Delsarte–Yudin and Cohn–Woo three-point bounds for 71 particles on the sphere S⁷ with the logarithmic repulsion −ln r

N = 71 classical particles lie on the unit sphere in ℝ⁸, and r is the chord between two. The energy E sums −ln r over all 2485 pairs, and E₀ is its minimum.

Bounds are rounded outwards (lower ones down, upper ones up). The percentages that pairs and triples leave or close come from the printed bounds, and shares of the slack are rounded so that they add up.

With t = x·y = 1 − r²/2, a pair has f(t) = −½ ln(2 − 2t). The zonal polynomials of S⁷ are P₁ = t, P₂ = (8t² − 1)/7, P₃ = (10t³ − 3t)/7, P₄ = (40t⁴ − 20t² + 1)/21, P₅ = (56t⁵ − 40t³ + 5t)/21, … By the addition theorem, each structure factor S_k = 1 + (2/71) Σ_pairs P_k(t) is a sum of squares. For h = Σ c_k P_k,
E = 2520.5 c₀ − 35.5 h(1) + Σ_pairs (f − h) + 35.5 Σ_(k≥1) c_k S_k,
so E₀ ≥ 2520.5 c₀ − 35.5 h(1) if h ≤ f and c₁, c₂, … ≥ 0.

Where should h touch f? The uniform moments are ⟨t^j⟩ = 0, 1/8, 0, 3/80, 0, … If S₁ to S_m vanished, a particle's 70 partners would have Σ t^j = 71⟨t^j⟩ − 1 = −1, 63/8, −1, 133/80, −1, … up to j = m. Rule m, the Gauss or Radau quadrature for these sums, puts w partners at each root t of a polynomial. As f's derivatives are nonnegative, its Hermite interpolant there is an h ≤ f. Each has c_k ≥ 0, and proves E₀ ≥ 35.5 Σ w f. The last column is the rule's own 1 + Σ w P_(m+1)(t), which no real configuration can make negative. All entries are calculated from the unrounded t and w.
m | polynomial | t (w) | f(t) | lower bound | S_(m+1)
1 | 70t + 1 | −0.014 (70) | −0.3537 | −878.9 | −9.0
2 | (t + 1)(552t − 55) | −1 (7.25), 0.100 (62.75) | −0.6931, −0.2941 | −833.6 | −8.8
3 | 496t² + 56t − 55 | −0.394 (30.63), 0.281 (39.37) | −0.5127, −0.1814 | −811.10 | −1.3
4 | (t + 1)(550t² + 2t − 55) | −1 (0.97), −0.318 (34.36), 0.314 (34.67) | −0.6931, −0.4847, −0.1578 | −809.329 | 0.060
At m = 5, 270t³ + 280t² − 25t − 28 has a root outside (−1, 1). Rule 4 has S₆ = 3.6, S₇ = 0.0044, S₈ = 1.1, S₉ = 0.040, S₁₀ = 2.3, and nothing negative up to k = 18, so by duality those degrees add nothing.

For an explicit h of degree 4, round the nodes to −1, −0.3, −0.3, 0.3, 0.3 (doubled where h is tangent). Calculated unrounded and shown to 6 decimals, f's divided differences are
order 0: −0.693147, −0.477756, −0.477756, −0.168236, −0.168236
order 1: 0.307702, 0.384615, 0.515866, 0.714286
order 2: 0.109876, 0.218751, 0.3307
order 3: 0.08375, 0.186581
order 4: 0.079101
h = −0.693147 + 0.307702(t + 1) + 0.109876(t + 1)(t + 0.3) + 0.08375(t + 1)(t + 0.3)² + 0.079101(t + 1)(t + 0.3)²(t − 0.3)
= −0.34708 + 0.499074t + 0.260487t² + 0.186581t³ + 0.079101t⁴
= −0.311553 + 0.555048 P₁ + 0.262533 P₂ + 0.130607 P₃ + 0.041528 P₄.
Here f − h = (t + 1)(t + 0.3)²(t − 0.3)² f⁽⁵⁾(ξ)/120 ≥ 0, h(1) = 0.67816 and E₀ ≥ −809.35.

Could real particles follow rule 4? Call its shells A, B, C. The polynomials ℓ_a = Σ ℓ_ak P_k that are 1 on shell a and 0 on the others are 0.0279 + 0.0041 P₁ + 0.9762 P₂, 0.4392 − 1.5895 P₁ − 2.0287 P₂, 0.5329 + 1.5855 P₁ + 1.0525 P₂. Sums of their products would be uniform averages, so a pair in shell c, at t, would carry 71 Σ ℓ_ak ℓ_bk P_k(t)/n_k − ℓ_a(1)δ_bc − ℓ_b(1)δ_ac triangles with the other sides a and b, where n_k = 1, 8, 35 counts harmonics. The table uses the unrounded t and ℓ, and takes each triangle on one of its sides.
ab on c | Gram determinant | count
AA on A | −4 | −0.028
AB on A | −1.737 | 0.089
AC on A | −0.47 | −0.088
BB on A | −0.405 | −0.382
BC on A | −1×10⁻⁵ | 34.653
CC on A | −0.395 | 0.104
BB on B | 0.632 | 12.692
BC on B | 0.762 | 20.678
CC on B | 0.638 | 13.009
CC on C | 0.766 | 20.772
The count is negative for AA on A, AC on A and BB on A. The count is positive, although a negative determinant forbids the triangle, for AB on A, BC on A and CC on A.

For three distinct particles x, y, z let u = x·y, v = x·z, p = y·z − uv and q = (1 − u²)(1 − v²). The zonal polynomials of the azimuths about x become Q₀ = 1, Q₁ = p, Q₂ = (7p² − q)/6, Q₃ = (3p³ − pq)/2, Q₄ = (33p⁴ − 18p²q + q²)/16, Q₅ = (143p⁵ − 110p³q + 15pq²)/48, … Averaged over triples, M_k[i, j] = 69⟨u^i v^j Q_k⟩ + ⟨u^(i+j) (1 − u²)^k⟩ is positive semidefinite, by the same addition theorem, and the Gram determinant requires q ≥ p². A semidefinite program adds this up to total degree D, and interval arithmetic verifies its bound.
D | moments | nearest shells t (w) with w > 0.06, uncertified | lower bound | seconds
8 | 40 | −1 (1), −0.32 (34.4), 0.31 (34.7) | −809.322 | 0.5
10 | 66 | −1 (0.9), −0.88 (0.1), −0.32 (33.8), −0.22 (0.6), 0.31 (34.6) | −809.312 | 1.3
12 | 101 | −1 (1), −0.54 (0.2), −0.32 (34.1), 0.16 (0.2), 0.32 (34.4) | −809.307 | 4.7
14 | 146 | …, −0.59 (0.2), −0.32 (34.2), −0.08 (0.1), 0.18 (0.3), 0.32 (34.3) | −809.303 | 8.0
16 | 203 | −1 (1), −0.61 (0.2), −0.32 (34.3), 0.17 (0.2), 0.32 (34.4) | −809.302 | 13

The best of 1000 numerical descents has, numerically, 5 kinds of site (21 + 21 + 14 + 14 + 1), with t from −1 to 0.433. Its verified energy gives −809.302 ≤ E₀ ≤ −809.035. Random positions average −766.21, so the correlation energy (the amount that the upper bound saves) is 42.83. Pairs alone leave 0.69% of the correlation energy. Triples close 2.4% of that at D = 8, 5.8% at D = 10, 7.5% at D = 12, 8.8% at D = 14 and 9.2% at D = 16, leaving 0.62%.

At D = 10 the gain over pairs (uncertified) falls to 90% without M₀, 16% without M₁, 36% without M₂ and 28% without M₃. It stays above 95% without any one of q ≥ p², M₄ and M₅. At D = 16, S₁ to S₆ are 0, 0, 0, 0.0096, 0.066, 3.6 in the relaxed optimum (where 0 means under 10⁻⁴) and 0, 0.00039, 0.0073, 0.090, 0.050, 3.5 in the trial. On the trial, the certificate's slack comes from M₂ (36%), M₃ (30%), penalized triangles (24%), M₄ (7%) and smaller terms (3%). No pair's slack can exceed the gap, so interval bounds on it show that a ground state has every r ≥ 0.19.